Rydberg blockade on a ring of 11, at detuning Δ = −1

11 atoms are numbered around a ring, and first and second neighbours are blockaded. No such pair may be doubly excited. In units of half the Rabi frequency, H = −Σ σˣᵢ − Δk on the allowed configurations, where k counts excited atoms and Δ = −1. Bound the lowest energy E₀.

Bounds, including those on Hψ/ψ, ⟨k⟩ and the cliques' levels, are rounded outwards (lower ones down, upper ones up). Widths come from the printed bounds.

Keeping the blockade only inside the cliques {1,2,11}, {3,4}, {5,6,7}, {8,9,10} enlarges the space, which can only lower the energy. Each clique is then a superatom whose drive grows as √size, with lowest level −(−1 + √(1 + 4×3))/2 > −1.303 and −(−1 + √(1 + 4×2))/2 = −1, so E₀ ≥ −3×1.303 − 1 = −4.909.

Off-diagonal elements are ≤ 0, so E₀ ≥ min Hψ/ψ for any ψ > 0 (Barta). The N(k) configurations with k excitations leave at most F(k) atoms free to be excited. Take ψ = 0.4ᵏ. Then Hψ/ψ (last column) is lowest for an excited set that leaves the most free:
k | N | such a set | its free atoms | F | −k/0.4 + k − 0.4F ≥
0 | 1 | {} | {1…11} | 11 | −4.4
1 | 11 | {1} | {4…9} | 6 | −3.9
2 | 33 | {1,4} | {7,8,9} | 3 | −4.2
3 | 22 | {1,4,7} | {} | 0 | −4.5
So this ψ gives E₀ ≥ −4.50. From above, ψ = 0.4ᵏ weights the rows by N×0.16ᵏ ≈ 1, 1.76, 0.845, 0.0901. The unrounded weights give ⟨k⟩ ≥ 1.006, so E₀ ≤ −(−1 + 2/0.4)⟨k⟩ ≤ −4.02.

Now let ψ be any function of k. Barta gives E₀ ≥ −4.13 if every ratio r(k) = ψ(k+1)/ψ(k) has F(k)r(k) ≤ 4.13 + k − k/r(k−1). Rounding each down:
  r(0) = 4.13/11 → 0.3754
  r(1) = (4.13 + 1 − 1/0.3754)/6 → 0.411
  r(2) = (4.13 + 2 − 2/0.411)/3 → 0.4212
and finally 4.13 + 3 − 3/0.4212 ≈ 0.0075 ≥ 0. This is a tridiagonal eigenproblem with squared off-diagonals (k+1)F(k) = 11, 12, 9. Rayleigh's upper bound replaces F(k) by its mean (k+1)N(k+1)/N(k), giving 11, 2²×33/11 ≈ 12.0, 3²×22/33 ≈ 6.00.

Barta's and Rayleigh's bounds, each optimized separately, with parameters counted after symmetry and widths relative to the 4.04234 that driving provably gains:
  ψ(k), from the two tridiagonal eigenvalues (3 parameters): [−4.1294, −4.0381], 2.3%
  × a factor per free atom (4 parameters): [−4.0444, −4.0423], 0.052%
  × pair factors at distance 2 in the blockade graph (5 parameters): [−4.04293, −4.04234], 0.015%
  eigenvector (all 67 configurations): [−4.04235, −4.04234]

Elsewhere ψ(k) gives [−2.22, −2.20] at Δ = −4, [−5.35, −5.14] at Δ = 0, [−9.04, −8.58] at Δ = 2 and [−60.45, −60.29] at Δ = 20. For large Δ the ends approach −3Δ − 9/Δ and −3Δ − 6.00/Δ.